Kerr modes with pair hopping on an infinite sawtooth chain

The a are boson annihilation operators, with no limit on the numbers n = a†a. H is the sum of h over all shifts of the site numbers by multiples of 2. Enclose the ground-state energy per cell, e₀, for
  (a) h = −8a₁†a₁ − 4a₂†a₂ + 11a₁†²a₁² + 9a₂†²a₂² − (8a₁² + 8a₂² + 2a₂†²a₁² + 2a₃†²a₁² + a₃†²a₂² + h.c.)
  (b) h = −2a₁†a₁ − 2a₂†a₂ + 10a₁†²a₁² + 9a₂†²a₂² − (4a₁² + 4a₂² + 2a₂†²a₁² + a₃†²a₁² + 2a₃†²a₂² + h.c.)
  (c) h = a₁†a₁ − 8a₂†a₂ + 5a₁†²a₁² + 5a₂†²a₂² − (4a₁² + 6a₂² + a₂†²a₁² + a₃†²a₁² + a₃†²a₂² + h.c.)
  (d) h = a₁†a₁ + 9a₁†²a₁² + 9a₂†²a₂² − (3a₁² + 3a₂² + 2a₂†²a₁² + 2a₃†²a₁² + a₃†²a₂² + h.c.)

Bounds are rounded outwards (lower ones down, upper ones up). Percentages come from the rounded numbers as printed.

(a) With |A|² = A†A, put each term that changes the n's into a square:
  (1/6)|3a₁² − 4a₂²|² = (3/2)a₁†²a₁² + (8/3)a₂†²a₂² − (2a₂†²a₁² + h.c.)
  2|a₁² − a₃²|² = 2a₁†²a₁² + 2a₃†²a₃² − (2a₃†²a₁² + h.c.)
  (1/12)|4a₂² − 3a₃²|² = (4/3)a₂†²a₂² + (3/4)a₃†²a₃² − (a₃†²a₂² + h.c.)
  (4/5)|−5 + 2a₁²|² = 20 + (16/5)a₁†²a₁² − (8a₁² + h.c.)
  4|−2 + a₂²|² = 16 + 4a₂†²a₂² − (8a₂² + h.c.)
Since a†²a² = n(n − 1), what is left, up to shifts, is −36 and a function of each whole number n:
  (31/20)n₁(n₁ − 1) − 8n₁ ≥ −147/10, at n₁ = 3
  n₂(n₂ − 1) − 4n₂ ≥ −6, at n₂ = 2
The squares are nonnegative, so adding all this gives e₀ ≥ −567/10 = −56.7.

For an upper bound, take coherent states with α = (1.6, 1.4) in every cell, which replace each a and a† by its α. Then ⟨h⟩ = −8·2.56 − 4·1.96 + 11·6.5536 + 9·3.8416 − 16·2.56 − 16·1.96 − 4·5.0176 − 4·6.5536 − 2·5.0176 = −50.296.

Hence −56.7 ≤ e₀ ≤ −50.296, a gap of 13% of the trial energy's depth below the vacuum (at 0).

(b) Take
  2|a₁² − a₂²|² = 2a₁†²a₁² + 2a₂†²a₂² − (2a₂†²a₁² + h.c.)
  |a₁² − a₃²|² = a₁†²a₁² + a₃†²a₃² − (a₃†²a₁² + h.c.)
  2|a₂² − a₃²|² = 2a₂†²a₂² + 2a₃†²a₃² − (2a₃†²a₂² + h.c.)
  (1/3)|−4 + 3a₁²|² = 16/3 + 3a₁†²a₁² − (4a₁² + h.c.)
  4|−1 + a₂²|² = 4 + 4a₂†²a₂² − (4a₂² + h.c.)
What is left, up to shifts, is −28/3 and
  n₁(n₁ − 1) − 2n₁ ≥ −2, at n₁ = 1
  n₂(n₂ − 1) − 2n₂ ≥ −2, at n₂ = 1
So e₀ ≥ −40/3 ≥ −13.3334.

For an upper bound, take coherent states with α = (1, 1) in every cell. Then ⟨h⟩ = −2 − 2 + 10 + 9 − 8 − 8 − 4 − 2 − 4 = −11.

Hence −13.3334 ≤ e₀ ≤ −11, a gap of 21% of the trial energy's depth below the vacuum (at 0).

(c) Take
  (1/20)|4a₁² − 5a₂²|² = (4/5)a₁†²a₁² + (5/4)a₂†²a₂² − (a₂†²a₁² + h.c.)
  |a₁² − a₃²|² = a₁†²a₁² + a₃†²a₃² − (a₃†²a₁² + h.c.)
  |a₂² − a₃²|² = a₂†²a₂² + a₃†²a₃² − (a₃†²a₂² + h.c.)
  (2/15)|−10 + 3a₁²|² = 40/3 + (6/5)a₁†²a₁² − (4a₁² + h.c.)
  (3/7)|−7 + 2a₂²|² = 21 + (12/7)a₂†²a₂² − (6a₂² + h.c.)
What is left, up to shifts, is −103/3 and
  n₁ ≥ 0, at n₁ = 0
  (29/28)n₂(n₂ − 1) − 8n₂ ≥ −137/7, at n₂ = 4
So e₀ ≥ −1132/21 ≥ −53.9048.

For an upper bound, take coherent states with α = (1.8, 1.8) in every cell. Then ⟨h⟩ = 3.24 − 8·3.24 + 5·10.4976 + 5·10.4976 − 8·3.24 − 12·3.24 − 2·10.4976 − 2·10.4976 − 2·10.4976 = −45.4896.

Hence −53.9048 ≤ e₀ ≤ −45.4896, a gap of 18% of the trial energy's depth below the vacuum (at 0).

(d) Take
  (1/3)|2a₁² − 3a₂²|² = (4/3)a₁†²a₁² + 3a₂†²a₂² − (2a₂†²a₁² + h.c.)
  2|a₁² − a₃²|² = 2a₁†²a₁² + 2a₃†²a₃² − (2a₃†²a₁² + h.c.)
  (1/6)|3a₂² − 2a₃²|² = (3/2)a₂†²a₂² + (2/3)a₃†²a₃² − (a₃†²a₂² + h.c.)
  3|−1 + a₁²|² = 3 + 3a₁†²a₁² − (3a₁² + h.c.)
  (1/2)|−2 + 3a₂²|² = 2 + (9/2)a₂†²a₂² − (3a₂² + h.c.)
What is left, up to shifts, is −5 and
  n₁ ≥ 0, at n₁ = 0
  nothing on site 2
So e₀ ≥ −5.

For an upper bound, take coherent states with α = (1, 0.8) in every cell. Then ⟨h⟩ = 1 + 9 + 9·0.4096 − 6 − 6·0.64 − 4·0.64 − 4 − 2·0.64 = −3.9936.

Hence −5 ≤ e₀ ≤ −3.9936, a gap of 25% of the trial energy's depth below the vacuum (at 0).